Zero-range trimers of one atom each of ¹³³Cs, ⁸⁷Rb and ⁵³Cr

One atom each of ¹³³Cs, ⁸⁷Rb and ⁵³Cr are at rest in the continuum, with orbital angular momentum L = 0. Units are such that ħ²/2m = 53/133, 53/87 and 1. The ¹³³Cs–⁵³Cr and ⁸⁷Rb–⁵³Cr pairs alone have zero-range s-wave forces, which act only while the third particle's wave number q is below Λ = 1. The scattering length is a₁ = −30, −100, −3000, ∞, 5000, 100 or 20 for the first, with a₂ = 200. Enclose the trimers' energies E = −B.

Bounds and ranges are rounded outwards (lower ends down, upper ends up), with λ and each entry of Schur's maximum rounded up. Percentage excesses come from the printed bounds.

Counting levels. Below the dimer threshold, the number of levels under −B equals the number of eigenvalues above 1 of the Skorniakov–Ter-Martirosian kernel K(q, q′) on 0 < q < Λ (Birman–Schwinger). With k = ħ²/2m, a pair ij and its spectator l have kinetic energy κp² + νq², where κ = kᵢ + kⱼ and ν = kₗ + kᵢkⱼ/κ, and d(q) is the pair's inverse scattering amplitude. Passing a particle k from a pair κ to a pair κ′ contributes w/(π sin φ) times the Legendre function Q₀(z) = artanh(1/z), where sin φ = k/√(κκ′) and w counts the exchanges:
¹³³Cs–⁵³Cr has κ = 186/133 and ν ≈ 0.8941, so d₁(q) = √(0.6394q² + (133/186)B) − 1/a₁;
⁸⁷Rb–⁵³Cr has κ = 140/87 and ν ≈ 0.7771, so d₂(q) = √(0.4829q² + (87/140)B) − 1/a₂;
w = 1 and sin φ ≈ 0.6666 give K₁₂ ≈ 0.4775 Q₀[((140/87)q² + (186/133)q′² + B)/(2qq′)]/√(d₁(q) d₂(q′)).
K is symmetric, and its other blocks vanish. These decimals are rounded, and everything is calculated from the unrounded κ, ν and sin φ.

Scale invariance. At B = 1/a = 0 and without the cut-off, each block multiplies q^(is − 1/2) by 2w sinh(φs)/[s sin 2φ cosh(πs/2)], with q measured in units of √κ. At s = 0 these form the matrix [0, 1.4684; 1.4684, 0], whose top eigenvalue is at most λ = 1.469. It falls to 1 at s₀ ∈ [0.62373, 0.62374], so when every a is infinite there is an Efimov tower, with energy ratios tending to exp(2π/s₀) ≈ 2.37×10⁴. Since Q₀ is positive and falls as B grows, Schur's test rules out levels below −B if d(q) ≥ λq√(ν/κ) for all q < Λ. Take a₁ = 20, where the threshold is at B ≈ 0.003496. The worst q is Λ, so B ≤ max of κ(λΛ√(ν/κ) + 1/a)² − νΛ², that is of 1.21 and 0.917.

Sharper tests. A trace of K² or K⁴ below 1 also excludes levels. For two-sided bounds, K is interpolated at n Gauss points on each of about 8 panels (more at shallower depths). Analyticity bounds the error in the Hilbert–Schmidt norm by a δ ∝ 3⁻ⁿ, and no eigenvalue moves by more. For the lowest level:
test | B ≥ | B ≤ | its excess over the best lower bound | time
Schur's test | – | 1.21 | 18328% | <0.01 s
tr K² < 1 | – | 0.0353 | 438% | 0.05 s
tr K⁴ < 1 | – | 0.0149 | 127% | 0.07 s
n = 7, δ ≈ 0.16 | 0.0036 | 0.020 | 205% | 0.1 s
n = 10, δ ≈ 0.0060 | 0.00634 | 0.00680 | 3.6% | 0.1 s
n = 14, δ ≈ 7.4×10⁻⁵ | 0.0065632 | 0.0065688 | 0.043% | 0.2 s
n = 19, δ ≈ 3.1×10⁻⁷ | 0.006565991 | 0.006566030 | 0.00059% | 0.2 s
At that level K's largest eigenvalues in size are about −1.000, 1.000, 0.347, −0.347 and 0.113; all but the 1 are slack in the traces. As the depth below threshold shrinks, the three highest eigenvalues rise (uncertified; the trace runs over all, unrounded):
depth | first | second | third | tr K²
0.3 | 0.3080 | 0.0279 | 0.00302 | 0.1913
0.03 | 0.6972 | 0.1612 | 0.0384 | 1.027
0.003 | 1.002 | 0.3490 | 0.1134 | 2.283
0.0003 | 1.180 | 0.4684 | 0.1657 | 3.286
3×10⁻⁵ | 1.252 | 0.5119 | 0.1838 | 3.735
3×10⁻⁷ | 1.284 | 0.5300 | 0.1910 | 3.944

The spectrum, with n = 19 (14 for the last column) and up to five levels. Depths are measured from the threshold.
a₁ | threshold B | depths of the levels | any other is shallower than
−30 | 4.023×10⁻⁵ | [1.805×10⁻⁵, 1.806×10⁻⁵] | 4×10⁻⁹
−100 | 4.023×10⁻⁵ | [0.0006485, 0.0006486] | 4×10⁻⁹
−3000 | 4.023×10⁻⁵ | [0.001172, 0.001173] | 4×10⁻⁹
∞ | 4.023×10⁻⁵ | [0.001193, 0.001194] | 4×10⁻⁹
5000 | 4.023×10⁻⁵ | [0.001205, 0.001206] | 4×10⁻⁹
100 | 0.0001398 | [0.001805, 0.001806] | 1×10⁻⁸
20 | 0.003496 | [0.003069, 0.003070] | 3×10⁻⁷